Bound states of a waveguide junction with three leads

← A · · B · ·
· C D E F G →
← H I · · J ·

The lettered columns are 2, 2, 3, 3 and 3 wide, and the rows, from the top, 2, 3 and 2 high. Each arrow continues its row or column to infinity. With hard walls, bound the eigenvalues λₙ of −∇² below the continuum.

Bounds are rounded outwards (lower ones down, upper ones up). Gaps and binding energies come from the printed numbers.

The leads are 2 and 3 wide, so the continuum's edge is π²/9 = 1.096623. Hersch's method gives each shared border its own number p, and adds p∫ψ² over that border to the energy on one side and −p∫ψ² on the other, which changes nothing in total. Each piece then separates into intervals with these Robin coefficients at their ends (∞ at walls), and λ₁ is at least the lowest piece's level. The table gives each interval's two coefficients and its ground state, with rounded constants and coordinates measured within the piece, and adds up the exact levels, each rounded down.

piece | x ends: ground state | y ends: ground state | level ≥
A | (1.32, ∞): sin(1.20(2−x)) | (−0.9, ∞): sinh(0.839(2−y)) | 1.443 − 0.705 = 0.738
B | (∞, ∞): sin(πx/3) | (−0.7, ∞): sinh(0.570(2−y)) | 1.096 − 0.326 = 0.770
C | (∞, −0.1): sin(0.716x) | (0.1, 0.9): sin(0.444(3−y) + 0.46) | 0.512 + 0.197 = 0.709
D | (0.1, 0.3): cos(0.424x − 0.23) | (0.5, ∞): sin(0.725(3−y)) | 0.179 + 0.525 = 0.704
E | (−0.3, −0.5): cosh(0.594x − 0.56) | (∞, ∞): sin(πy/3) | −0.353 + 1.096 = 0.743
F | (0.5, 0): cos(0.329(3−x)) | (∞, 0.7): sin(0.770y) | 0.108 + 0.592 = 0.700
G | (0, 0.61): cos(0.350x) | (0.7, ∞): sin(0.770(3−y)) | 0.122 + 0.592 = 0.714
H | (1.32, −0.1): sin(0.505x + 0.37) | (∞, −0.1): sin(0.716y) | 0.254 + 0.512 = 0.766
I | (0.1, ∞): sin(0.844(2−x)) | (∞, −0.5): y | 0.712
J | (∞, ∞): sin(πx/3) | (∞, −0.7): sinh(0.570y) | 1.096 − 0.326 = 0.770

The leads at A and H, with p = −1.32, have π²/4 − 1.32² ≥ 0.725 and the lead at G, with p = −0.61, has π²/9 − 0.61² ≥ 0.724. So λ₁ ≥ 0.700.

Cutting off a lead 1.5 widths down with a Robin wall of coefficient κ leaves a tail that costs at least its threshold minus κ². So λₙ is at least the smaller of that and the cut region's n-th level, which finite elements bound by Lehmann–Goerisch. The same functions, with tails that decay at the rate κ, give upper bounds. Binding is the edge minus the upper bound.

n | widest lead's κ | lower | upper | binding/edge | gap/binding
1 | 0.5357 | 0.809464 | 0.809480 | 26.2% | 0.0056%
2 | 0.5065 | 0.839922 | 0.839943 | 23.4% | 0.0082%
3 | 0.1824 | 1.06328 | 1.06331 | 3.04% | 0.090%

Neumann cuts at the arrows' tails (Robin ones in narrower leads) leave level 4 at or above 1.456, so exactly three levels lie below the edge. The maps give the trial probabilities in percent (uncertified), with the sign of ψ, or ± where both signs matter.

n = 1, with 1% in the leads:
<1  ·  ·  2  ·
16 28 10 16 12
 7  7  ·  ·  1

n = 2, with 4% in the leads:
 <1   ·   ·  +3   ·
−10 −15  ±2 +24 +30
 −4  −4   ·   ·  +4

n = 3, with 27% in the leads:
 <1   ·   ·  +5   ·
 −1  ±1 +10 +28 −24
 <1  <1   ·   ·  −4